Laser alignment of O₃ at 300 GW/cm²

Treat O₃ as a rigid rotor with polarizabilities 4.57, 2.07 and 1.74 Å³ along its principal axes of inertia a, b and c (B3LYP/def2-TZVPPD), in a linearly polarized, nonresonant laser. With no angular momentum about the polarization, a state is a function of the polarization's direction n = (x, y, z) in that frame. In GHz, with L = −i n×∇ on the unit sphere, rounded rotational constants, a coupling of 0.3163 per Å³·GW/cm² and an isotropic shift dropped,

H = 115 L_x² + 13.6 L_y² + 12.2 L_z² − 269x² − 31y².

Ignoring nuclear spin, bound the ground level E, the distance δ to the lowest level that is odd under n → −n, and the alignment ⟨x²⟩. All claims are about this model, not about experiment.

Bounds, including derived ones, are rounded outwards (lower ones down, upper ones up). Percentages come from the printed numbers.

Write X = x², Y = y² and Z = z², so that X + Y + Z = 1. Since ‖(iL_x − w·yz)ψ‖² ≥ 0, L_x² ≥ w(Z − Y) − w²YZ for any real w, and cyclically for the other axes. The choices w = (−0.057, 3.82, −3.86) give

115 L_x² ≥ −6.555(Z − Y) − 0.373635YZ,
13.6 L_y² ≥ 51.952(X − Z) − 198.45664ZX,
12.2 L_z² ≥ −47.092(Y − X) − 181.77512XY,

so H ≥ U ≈ −169.96X − 71.54Y − 58.51Z − 0.37YZ − 198.46ZX − 181.78XY. A quadratic on a triangle is lowest at a corner, or at a stationary point of an edge or of the inside. The corners give −169.96, −71.54 and −58.51, and the stationary points −179.49 at (0.781, 0, 0.219) and −179.51 at (0.771, 0.229, 0). Hence E ≥ −179.6, where the potential alone gives −269.

The table shows what each square is worth, with the other w's optimized again. If the w's add to zero, U is the local energy of the exponential of a quadratic form, as in Barta's method. Slack is the distance to the best upper bound below, −168.9513830, relative to the zero-point energy 100.

choice | bound | slack
all three free | −179.6 | 11%
sum zero: (−0.03, 3.9, −3.87) | −179.6 | 11%
without 115 L_x² | −179.6 | 11%
without 13.6 L_y² | −204.6 | 36%
without 12.2 L_z² | −201.7 | 33%

Here the third free parameter gains almost nothing over Barta's form.

From above, |x|³ has ⟨x²⟩ = 7/9 and energy 25.8·9/5 − 269·7/9 − 31/9, so E ≤ −166.2, too high by 2.8% of the zero-point energy. To converge, keep the spherical harmonics of one parity up to degree J (Ritz's upper bound), and among the rest replace the potential by −269. That lowers H and leaves only degree J + 2 coupled, while higher degrees lie above 12.2(J + 4)(J + 5) − 269.

J (even, odd) | E | odd level | δ | time
0, 1 | [−235, −100] | [−196, −141] | [−96, 94] | 9 ms
2, 3 | [−174, −162] | [−168.7, −166.7] | [−7, 8] | 10 ms
4, 5 | [−169.01, −168.77] | [−168.087, −168.064] | [0.68, 0.95] | 10 ms
6, 7 | [−168.9516, −168.9500] | [−168.082860, −168.082765] | [0.8671, 0.8689] | 20 ms
8, 9 | [−168.9513874, −168.9513830] | [−168.08284971, −168.08284951] | [0.868533, 0.868538] | 30 ms

This passes the three squares at J = 2. Without the laser δ would be 25.8, so it is now 0.034 of that. E is concave in the coefficient 269 of −x², with slope −⟨x²⟩. It is at least −166.6557 at 266 and −171.2521 at 272, and at most −168.9513 midway. So (−166.6557 + 168.9513)/3 ≤ ⟨x²⟩ ≤ (−168.9513 + 171.2521)/3, and the a axis of O₃ has 0.7652 ≤ ⟨x²⟩ ≤ 0.7670. The last Ritz state has means (0.766, 0.117, 0.117) for (X, Y, Z), uncertified.

Gaps and ratios use the printed bounds unless stated. Intermediate decimals and uncertified values are each rounded from full precision.